Lehmann's bounds on two ¹A₁ levels of LiHe₂H⁶⁺ (T shape, R = 1.25 bohr)

Two electrons move in the continuum around fixed nuclei: He(1), He(2) and Li are each a distance R from H, with He(1) and He(2) opposite and Li at right angles to them, where R = 1.25. In atomic units Ĥ = h₁ + h₂ + 1/r₁₂, with h = −∇²/2 − 1/r_H − 2/r_He(1) − 2/r_He(2) − 3/r_Li. Energies omit the nuclear repulsion, 2·2/1.25 + 3/1.25 + 2·6/1.7678 + 4/2.5 ≈ 13.988. The point group is C2v, with H at (0, 0, −0.47), He(1) at (0, 1.25, −0.47), He(2) at (0, −1.25, −0.47) and Li at (0, 0, 0.78). In the sector ¹A₁ (totally symmetric), the levels are E₀ ≤ E₁ ≤ …, with each multiplet counted once. Enclose the lowest few together.

Energy bounds are rounded outwards (lower ones and ρ down, upper ones up), and certified gaps are rounded up. The height above E₀ and its percentage come from the printed bounds.

The states of h below −1.51 are counted by the eigenvalues above 1 of its Birman–Schwinger kernel. Expanding that in 2024 Sturmians, with a bound on the rest, shows that eigenvalue number 29 is at most 0.971, so there are only 28: 12×a₁ + 7×b₂ + 6×b₁ + 3×a₂. Gaussian orbitals |i⟩ approximate those, and 2×b₁ + 5×a₁ + 3×b₂ + a₂ more allow for correlation. Bounds on their residuals prove h ≥ Σ eᵢ|i⟩⟨i| − 1.51(1 − P), where P projects on all 39. These are the main ones used below, with their radius about the centre of charge, their mean inverse distance from each kind of centre (which shows where they sit) and their e:

orbital | √⟨r²⟩ | ⟨1/r_H⟩ | ⟨1/r_He(1)⟩ | ⟨1/r_Li⟩ | e
1a₁ | 0.906 | 0.89 | 0.60 | 2.87 | −7.654
2a₁ | 1.20 | 1.24 | 1.04 | 0.95 | −5.658
1b₂ | 1.39 | 0.85 | 1.25 | 0.65 | −5.304
3a₁ | 1.44 | 1.22 | 0.99 | 0.72 | −4.047
4a₁ | 1.7 | 0.81 | 0.64 | 0.79 | −3.218
5a₁ | 1.9 | 0.55 | 0.52 | 0.87 | −3.138

Without repulsion a configuration has its bare energy, the sum of its e. A state with an electron outside P is only known to lie above −7.654 − 1.51 = −9.164, a ceiling on every bound from these orbitals. Bazley's projection restores part of the repulsion: by Cauchy–Schwarz, 1/r₁₂ is at least the operator that is (Q r₁₂ Q)⁻¹ on a set Q of configurations and 0 elsewhere, so that replacement lowers every level.

Alone in Q, a configuration is lifted by 1/⟨r₁₂⟩, which is less than its true ⟨1/r₁₂⟩, while the others stay at their bare energies. The lowest few are:

sector | configuration | bare | ⟨r₁₂⟩ | bare + 1/⟨r₁₂⟩ | ⟨1/r₁₂⟩
¹A₁ | (1a₁)² | −7.654 − 7.654 = −15.308 | 0.7792 | −14.02 | 1.78
¹A₁ | 1a₁ 2a₁ | −7.654 − 5.658 = −13.312 | 1.452 | −12.62 | 0.958
¹A₁ | 1a₁ 3a₁ | −7.654 − 4.047 = −11.701 | 1.639 | −11.09 | 0.782
¹A₁ | (2a₁)² | −5.658 − 5.658 = −11.316 | 1.485 | −10.64 | 0.912
¹A₁ | 1a₁ 4a₁ | −7.654 − 3.218 = −10.872 | 1.889 | −10.34 | 0.767
¹A₁ | 1a₁ 5a₁ | −7.654 − 3.138 = −10.792 | 1.711 | −10.21 | 0.802
¹A₁ | (1b₂)² | −5.304 − 5.304 = −10.608 | 1.691 | −10.02 | 0.906

That projection supplies a ρ ≤ Eₙ. Take the lowest n Ritz functions ψ of K correlated Gaussians, with upper bounds λ and residuals r = (Ĥ − λ)ψ. If their matrix of (Ĥ − x)(Ĥ − ρ) has k negative eigenvalues, then at least k levels lie between x and ρ, so Eₙ₋ₖ > x. That is Lehmann's bound. Even with half its kinetic energy, h is certified to stay above −14. So with T the electrons' kinetic energy and any s > 0, Ĥ + c ≥ (T + s)/2 for c = 28 + s/2. Dividing the product by Ĥ + c gives a weighted bound, in which (ρ + c)μ takes the place of ‖r‖² when x is near λ, for a certified μ ≥ 2⟨r|(T + s)⁻¹|r⟩. For comparison, "one by one" estimates the gap from applying that to single functions from the top down, each taking as its ρ the better of the result for the level above and Bazley's bound on it.

¹A₁ has 17·18/2 (a₁⊗a₁) + 10·11/2 (b₂⊗b₂) + 8·9/2 (b₁⊗b₁) + 4·5/2 (a₂⊗a₂) = 254 configurations. With Q made from the lowest orbitals:

orbitals | size of Q | E₀ ≥ | E₁ ≥ | E₂ ≥
1 | 1 | −14.025 | −13.312 | −11.701
2 | 3 | −13.988 | −12.552 | −11.701
3 | 4 | −13.986 | −12.545 | −11.701
4 | 7 | −13.982 | −12.530 | −11.052
6 | 10 | −13.975 | −12.529 | −11.051
9 | 20 | −13.942 | −12.492 | −11.047
13 | 38 | −13.936 | −12.486 | −11.042
28 | 133 | −13.921 | −12.473 | −11.025
33 | 184 | −13.909 | −12.467 | −11.002
39 | 254 | −13.835 | −12.422 | −10.992

Take n = 2, ρ = −10.992, s = 5 and c = 30.5. In brackets is each Ritz value's gap to its weighted lower bound, with both rounded outwards:

K | λ₀ | λ₁ | seconds
8 | −13.643 (1.125) | −12.230 (2.407) | 0.6
16 | −13.704 (0.352) | −12.315 (0.926) | 1.1
32 | −13.722 (0.067) | −12.341 (0.245) | 2.5
64 | −13.726 (0.011) | −12.349 (0.040) | 6.9
128 | −13.7267 (0.0014) | −12.3501 (0.0051) | 22
256 | −13.72683 (0.00019) | −12.35029 (0.00064) | 78

At K = 256, the certified gaps compare with the estimates from the matrix's diagonal alone:

level | ‖r‖²/(ρ − λ) | unweighted gap | μ(ρ + c)/(ρ − λ) | weighted gap | one by one
E₀ | 0.568/2.73483 ≈ 0.21 | 0.22 | 2.54×10⁻⁵·19.508/2.73483 ≈ 0.00018 | 0.00019 | 0.00034
E₁ | 0.622/1.35829 ≈ 0.46 | 0.46 | 4.42×10⁻⁵·19.508/1.35829 ≈ 0.00063 | 0.00064 | 0.00063

level | leading configurations (uncertified) | best enclosure | height above E₀
E₀ | (1a₁)² 91%, 1a₁ 2a₁ 6% | [−13.72702, −13.72683] | —
E₁ | 1a₁ 2a₁ 89%, (1a₁)² 6% | [−12.35093, −12.35029] | [1.37590, 1.37673] (±0.030%)